Casimir bounds for a Heisenberg magnet in a field on an infinite decorated chain of three sites per cell

Site i has spin sᵢ and spin vector Sᵢ (ħ = 1). H is the sum of h over all shifts of the site numbers by multiples of 3. Enclose the ground-state energy per cell, e₀, for
  h = S₁·S₂ + S₂·S₃ + S₂·S₅ + 3S₂·S₆ + S₃·S₄ + S₃·S₅ − 12(S₁ᶻ + S₂ᶻ + S₃ᶻ), with all spins 3/2

Giving each term its own lowest eigenvalue, e₀ ≥ −84. Larger blocks can do better, and the addition of angular momenta solves some of them. Translates of a term count as the same term.

If the spins of two groups of sites add up to p ≥ q, the scalar product of their spin vectors is at least −q(p + 1). Two groups of sites whose spins add up to p and q have, at total spin S, a scalar product of at least [S(S+1) − p(p+1) − q(q+1)]/2. When a block's field μ equals one of its allowed values of S, S(S+1)/2 − μS is least there. Allowing single bonds to take shares of the field, write h as the sum of the left sides in
  7(−S₁ᶻ) ≥ −21/2
  S₄·S₃ − 3(S₃ + S₄)ᶻ ≥ (12 − 2·(15/4))/2 − 9 = −27/4
  S₁·S₂ − 2(S₁ + S₂)ᶻ ≥ (6 − 2·(15/4))/2 − 4 = −19/4
  (1/2)S₅·S₂ ≥ −(1/2)·(3/2)·(5/2) = −15/8
  (1/2)[S₅·S₂ − (S₂ + S₅)ᶻ] ≥ (1/2)[(2 − 2·(15/4))/2 − 1] = −15/8
  S₅·S₃ − (S₃ + S₅)ᶻ ≥ (2 − 2·(15/4))/2 − 1 = −15/4
  S₂·S₃ − 2(S₂ + S₃)ᶻ ≥ −19/4
  3[S₂·S₆ − 2(S₂ + S₆)ᶻ] ≥ 3[(6 − 2·(15/4))/2 − 4] = −57/4
The shared terms add up: −7 − 1·3 − 1·2 = −12 for S₁ᶻ; −1·3 − 1 − 1·2 − 3·2 = −12 for S₃ᶻ; −1·2 − (1/2)·2 − 1 − 1·2 − 3·2 = −12 for S₂ᶻ; 1/2 + 1/2 = 1 for S₂·S₅. So e₀ ≥ −97/2 = −48.5.

Allowing stars (a site with some of its neighbours), write h as the sum of the left sides in
  (79/15)(−S₁ᶻ) ≥ −79/10
  (8/15)[S₄·S₃ − 3(S₃ + S₄)ᶻ] ≥ (8/15)[(12 − 2·(15/4))/2 − 9] = −18/5
  (2/5)[S₅·S₂ − 2(S₂ + S₅)ᶻ] ≥ (2/5)[(6 − 2·(15/4))/2 − 4] = −19/10
  (2/5)[S₂·S₃ − 2(S₂ + S₃)ᶻ] ≥ −19/10
  (67/30)[S₂·S₆ − 2(S₂ + S₆)ᶻ] ≥ (67/30)[(6 − 2·(15/4))/2 − 4] = −1273/120
  (7/10)[S₅·(S₃ + S₄) − (7/2)(S₃ + S₄ + S₅)ᶻ] ≥ (7/10)[(63/4 − 15/4 − 12)/2 − 49/4] = −343/40
  (3/10)[S₂·(S₁ + S₃) − (7/2)(S₁ + S₂ + S₃)ᶻ] ≥ (3/10)[(63/4 − 15/4 − 12)/2 − 49/4] = −147/40
  (3/10)S₅·(S₂ + S₃ + S₆ + S₈ + S₉) ≥ −(3/10)·(3/2)·(17/2) = −153/40
  (7/15)[S₆·(S₂ + S₇) − (7/2)(S₂ + S₆ + S₇)ᶻ] ≥ (7/15)[(63/4 − 15/4 − 12)/2 − 49/4] = −343/60
Here −79/15 − (8/15)·3 − (7/10)·(7/2) − (3/10)·(7/2) − (7/15)·(7/2) = −12 for S₁ᶻ; 8/15 + 7/15 = 1 for S₃·S₄; −(8/15)·3 − (2/5)·2 − (67/30)·2 − (7/10)·(7/2) − (3/10)·(7/2) − (7/15)·(7/2) = −12 for S₃ᶻ; 2/5 + (3/10)·2 = 1 for S₂·S₅; −(2/5)·4 − (2/5)·2 − (67/30)·2 − (7/10)·(7/2) − (3/10)·(7/2) − (7/15)·(7/2) = −12 for S₂ᶻ; 2/5 + 3/10 + 3/10 = 1 for S₂·S₃; 67/30 + 3/10 + 7/15 = 3 for S₂·S₆; 7/10 + 3/10 = 1 for S₃·S₅, S₁·S₂. So e₀ ≥ −477/10 = −47.7.

Over all pairs of a group with total spin S, Σ Sᵢ·Sⱼ = [S(S+1) − Σ sᵢ(sᵢ+1)]/2. Allowing fully connected groups, write h as the sum of the left sides in
  (371/50)(−S₁ᶻ) ≥ −1113/100
  (9/25)[S₄·S₃ − 3(S₃ + S₄)ᶻ] ≥ (9/25)[(12 − 2·(15/4))/2 − 9] = −243/100
  (32/25)[S₂·S₆ − 2(S₂ + S₆)ᶻ] ≥ (32/25)[(6 − 2·(15/4))/2 − 4] = −152/25
  (9/25)[S₅·(S₃ + S₉) − (7/2)(S₃ + S₅ + S₉)ᶻ] ≥ (9/25)[(63/4 − 15/4 − 12)/2 − 49/4] = −441/100
  (9/25)[S₂·(S₁ + S₆) − (7/2)(S₁ + S₂ + S₆)ᶻ] ≥ −441/100
  (4/25)[S₂·S₅ + S₂·S₆ + S₅·S₆ − (3/2)(S₂ + S₅ + S₆)ᶻ] ≥ (4/25)[(15/4 − 3·(15/4))/2 − 9/4] = −24/25
  (21/25)[S₂·S₅ + S₂·S₆ + S₅·S₆ − (5/2)(S₂ + S₅ + S₆)ᶻ] ≥ (21/25)[(35/4 − 3·(15/4))/2 − 25/4] = −63/10
  (16/25)[S₃·S₄ + S₃·S₅ + S₄·S₅ − (7/2)(S₃ + S₄ + S₅)ᶻ] ≥ (16/25)[(63/4 − 3·(15/4))/2 − 49/4] = −32/5
Here −371/50 − (9/25)·3 − (9/25)·(7/2) − (16/25)·(7/2) = −12 for S₁ᶻ; 9/25 + 16/25 = 1 for S₃·S₄, S₃·S₅, S₁·S₂; −(9/25)·3 − (32/25)·2 − (9/25)·7 − (9/25)·(7/2) − (4/25)·(3/2) − (21/25)·(5/2) − (16/25)·(7/2) = −12 for S₃ᶻ; 32/25 + 9/25 + 9/25 + 4/25 + 21/25 = 3 for S₂·S₆; −(32/25)·2 − (9/25)·(7/2) − (9/25)·(7/2) − (4/25)·3 − (21/25)·5 − (16/25)·(7/2) = −12 for S₂ᶻ; 4/25 + 21/25 = 1 for S₂·S₅, S₂·S₃. So e₀ ≥ −42.12. Allowing bipartite blocks (two groups with every bond between them) gains nothing.

For an upper bound, take the state, repeated every three sites, with
  S₆ and S₂ coupled to spin 2 up, with scalar product −3/4 and ⟨S₂ᶻ⟩ = ⟨S₆ᶻ⟩ = 1
  S₁ᶻ = 3/2
The moments follow from a rule: if spins p and q are coupled to total spin S with Sᶻ = S, the first has the mean z component [S(S+1) + p(p+1) − q(q+1)]/(2S + 2). A bond between separate factors of the state gives ⟨Sᵢᶻ⟩⟨Sⱼᶻ⟩. This gives ⟨h⟩ = 3/2 + 1 + 1 + 3·(−3/4) + 3/2 + 1 − 12·(7/2) = −153/4 = −38.25.

Hence −42.12 ≤ e₀ ≤ −38.25, a gap of 10% of the trial energy's depth below the spectrum's mean (at 0).